Model of an ion on sidebands of two modes with a cross-Kerr term: bounds on ⟨σz⟩

A doublet (σz = ±1, σ₊ = σ₋† = |↑⟩⟨↓|) couples to untruncated oscillators a and b. In units of a's quantum,
H = a†a + b†b + 0.25σz + 0.1a†a b†b + 0.6(a²σ₊ + a†²σ₋) + 0.2(b†σ₊ + bσ₋).
Enclose ⟨σz⟩ in the lowest of the states that H connects to |0,0,↓⟩ (no quanta in a, none in b).

Bounds are rounded outwards (lower ones down, upper ones up), and pivots are rounded down. Widths come from the printed numbers.

a²σ₊ annihilates |0,0,↓⟩, and b†σ₊ and a†²σ₋ alternately generate |0,0,↓⟩, |0,1,↑⟩, |2,1,↓⟩, |2,2,↑⟩, |4,2,↓⟩, …. In this chain d(n) = ⟨n|H|n⟩ and β(n) = ⟨n−1|H|n⟩², counting sites from 0.
|2j,j,↓⟩: d(2j) = 2j + j − 0.25 + 0.1j(2j) = 0.2j² + 3j − 0.25, β(2j) = 0.36(2j)(2j−1).
|2j,j+1,↑⟩: d(2j+1) = 2j + (j+1) + 0.25 + 0.1(2j)(j+1) = 0.2j² + 3.2j + 1.25, β(2j+1) = 0.04(j+1).
Thus d = −0.25, 1.25, 2.95, 4.65, 6.55, 8.45, 10.55, 12.65, … and β = 0, 0.04, 0.72, 0.08, 4.32, 0.12, 10.8, 0.16, ….

The lowest state is a trial state for H + εσz, whose lowest level therefore obeys E(ε) ≤ E(0) + ε⟨σz⟩. So E(0) is needed from above, and E(±ε) from below. The state ψ = (50, −8, 2) has Σψ² = 2568 and Σdψ² = −625 + 80 + 11.8 = −533.2, and the links subtract 2(400√0.04 + 16√0.72) ≥ 187.15, so ⟨H⟩ ≤ (−533.2 − 187.15)/2568 ≤ −0.2805. Its own value of σz, (−2500 + 64 − 4)/2568 ≈ −0.950, is no bound.

For ε = 0.05, d(2j) = 0.2j² + 3j − 0.3 and d(2j+1) = 0.2j² + 3.2j + 1.3. For any weight q > 0, a link can lower the energy by at most qψ(n)² + (β/q)ψ(n−1)², by a completed square. So H ≥ diag R, with R(n) = d(n) − q(n) − β(n+1)/q(n+1) and q(0) = 0. The weights q(2j) = 1.25(2j) and q(2j+1) = 1.25(j+1) give
R(2j) = 0.2j² + 3j − 0.3 − 1.25(2j) − 0.032 = 0.2j² + 0.5j − 0.332,
R(2j+1) = 0.2j² + 3.2j + 1.3 − 1.25(j+1) − 0.288(2j+1) = 0.2j² + 1.374j − 0.238.
Beyond site 3, R(n) ≥ R(4) = 1.468 ≥ x = −0.3286, so there the pivots of H − x, eliminated inwards by p(n) = d(n) − x − β(n+1)/p(n+1), are at least q(n). From q(4) = 5, rounding down:
p(3): 5.0286 − 4.32/5 → 4.1646
p(2): 3.2286 − 0.08/4.1646 → 3.2093
p(1): 1.6286 − 0.72/3.2093 → 1.4042
p(0): 0.0286 − 0.04/1.4042 → 0.0001
All are positive, so E(0.05) ≥ −0.3286.

For ε = −0.05, d(2j) = 0.2j² + 3j − 0.2 and d(2j+1) = 0.2j² + 3.2j + 1.2. The same q gives R(2j) = 0.2j² + 0.5j − 0.232 and R(2j+1) = 0.2j² + 1.374j − 0.338. Beyond site 3, R(n) ≥ R(4) = 1.568 ≥ x = −0.2332, and from q(4) = 5:
p(3): 4.8332 − 4.32/5 → 3.9692
p(2): 3.2332 − 0.08/3.9692 → 3.213
p(1): 1.4332 − 0.72/3.213 → 1.2091
p(0): 0.0332 − 0.04/1.2091 → 0.0001
So E(−0.05) ≥ −0.2332.

Hence ⟨σz⟩ ≥ (−0.3286 + 0.2805)/0.05 = −0.962 and ⟨σz⟩ ≤ (−0.2805 + 0.2332)/0.05 = −0.946. With more digits in the energies:
last site kept | ε | lower | upper | width/range of σz
1 | ±0.1 | −1.02 | −0.88 | 0.070
1 | ±0.01 | −1.55 | −0.35 | 0.60
1 | ±0.001 | −6.9 | 5.0 | 6.0
3 | ±0.1 | −0.961 | −0.946 | 0.0075
3 | ±0.01 | −0.9555 | −0.9530 | 0.0013
3 | ±0.001 | −0.960 | −0.948 | 0.0060
6 | ±0.1 | −0.961 | −0.946 | 0.0075
6 | ±0.01 | −0.9550 | −0.9535 | 7.5e-4
6 | ±0.001 | −0.95433 | −0.95419 | 7.0e-5

The curvature −E″(0) ≈ 0.13 adds about 0.13|ε| to the width at small ε, while errors in the energies are divided by |ε|. From the row with last site 6 and ε = ±0.001, −0.95433 ≤ ⟨σz⟩ ≤ −0.95419.